⁸Be in the p3/2–p1/2 shell model with a Gaussian force, spin 4

⁸Be is modelled as two protons and two neutrons outside an inert ⁴He core, in the finite basis of the orbits 0p3/2 and 0p1/2 at ε = 0 and 3 MeV. They interact only through the force v exp(−r₁₂²/b²), for oscillator orbitals of length b, with v = −30, −30, 6 and 6 MeV in triplet-even, singlet-even, triplet-odd and singlet-odd states. Bound E, the lowest of the 4 levels with spin I = 4.

Bounds are rounded outwards (lower ones down, upper ones up). Gaps come from the printed numbers.

Diagonal elements of the interaction V, in MeV:
p3/2–p3/2, J = 0…3: −3.29, −1.92, −0.81, −3.21
p3/2–p1/2, J = 1, 2: −3.55, −3.21 (T = 0) and 0.38, −2.01 (T = 1)
p1/2–p1/2, J = 0, 1: −1.45, −2.48
Between J = 0 pairs in p3/2, p1/2, V ≈ [−3.29, −2.60; −2.60, −1.45].

Average over all determinants of protons (p3/2)², neutrons (p3/2)². Pair counts times means of the unrounded V, isospin 0 then 1, are 2.5·(−2.823) + 3.5·(−1.226) for p3/2–p3/2. With Σε = 0, this centroid, taken without regard to spin, is −11.35.

H is the sum over 6 pairs of V + (ε₁ + ε₂)/3, whose lowest eigenvalues, with their (J, T), are at least −4.606 (0, 1), −4.520 (1, 0), −3.208 (3, 0) and −2.608 (2, 1). So E ≥ 6·(−4.606) ≥ −27.64. By Yang's bound one pair state holds at most 4·10/(2·12) = 5/3 pairs, so filling the multiplets gives E ≥ 5·(−4.606) + 1·(−4.520) ≥ −27.55.

Minimizing ⟨H⟩ over two-body density matrices that obey necessary conditions gives a lower bound. Coupled to good angular momentum, the matrix has 15 entries, with ⟨I²⟩ = 20 (which fixes the spin only on average). D, Q and G require ⟨O†O⟩ ≥ 0 for O = aa, a†a† and a†a, and T1 and T2 require ⟨O†O + OO†⟩ ≥ 0 for a†a†a† and a†a†a, in blocks labelled by the rank and isospin of O. Where a row's optimum clearly violates a block not yet imposed, one is named.
conditions | blocks, largest size | E ≥ | gap | violated eigenvalue | time
D | 6, 3 | −22.506 | 147% | G(0, 1): −0.78 | 30 ms
DQ | 12, 3 | −22.506 | 147% | G(0, 1): −0.78 | 30 ms
DG | 14, 4 | −16.241 | 8.1% | T2(1/2, 3/2): −0.061 | 30 ms
DQG | 20, 4 | −16.241 | 8.1% | T2(1/2, 3/2): −0.061 | 40 ms
+T1 | 27, 5 | −15.979 | 2.3% | T2(1/2, 1/2): −0.043 | 50 ms
+T2 | 36, 17 | −15.875 | 0.022% | – | 90 ms
From above, diagonalization (4 states, 10 ms) gives −15.874. So −15.875 ≤ E ≤ −15.874 MeV, with the lower bound from the +T2 row, whose own certificate isn't printed. Gaps to that upper bound are shares of 4.524 MeV, the trial state's gain below the centroid.

In the trial state, the DQG certificate's squares make up its gap of 0.367 MeV (G 100%, D under 1%). Of its 8 G blocks, these matter most. Listed, from unrounded values, are the lowest eigenvalue at the DQ optimum, the MeV lost if the block is dropped, its squares' value in the trial state, and the main transitions in its leading square.
block | eigenvalue | loss | value | transitions
(0, 1) | −0.78 | 4.7 | 0.12 | 88% p3/2→p3/2, 12% p1/2→p1/2
(1, 1) | −0.09 | 1.0 | 0.20 | 47% p3/2→p3/2, 45% p1/2→p3/2, 7% p3/2→p1/2
(1, 0) | −0.04 | 0.55 | 0.05 | 69% p1/2→p3/2, 20% p3/2→p3/2, 7% p3/2→p1/2

The orbits' occupations (uncertified), and the number of pairs in the fullest J = 0 isotriplet:
optimum | p3/2 | p1/2 | pairs
DQ | 3.51 | 0.49 | <0.001
DQG | 3.24 | 0.76 | 0.19
+T1 | 3.09 | 0.91 | 0.08
+T2 | 3.11 | 0.89 | <0.001
diagonalization | 3.11 | 0.89 | 0

The lowest level of each of these spins, with the same H, has these two lower bounds and upper bound:
I | DQG | +T2 | E ≤
0 | −22.69 | −22.58 | −22.55
2 | −21.07 | −20.62 | −20.52
4 | −16.25 | −15.88 | −15.87
Above the I = 0 level, I = 2 lies at 1.93 to 2.06 and I = 4 lies at 6.67 to 6.71 MeV.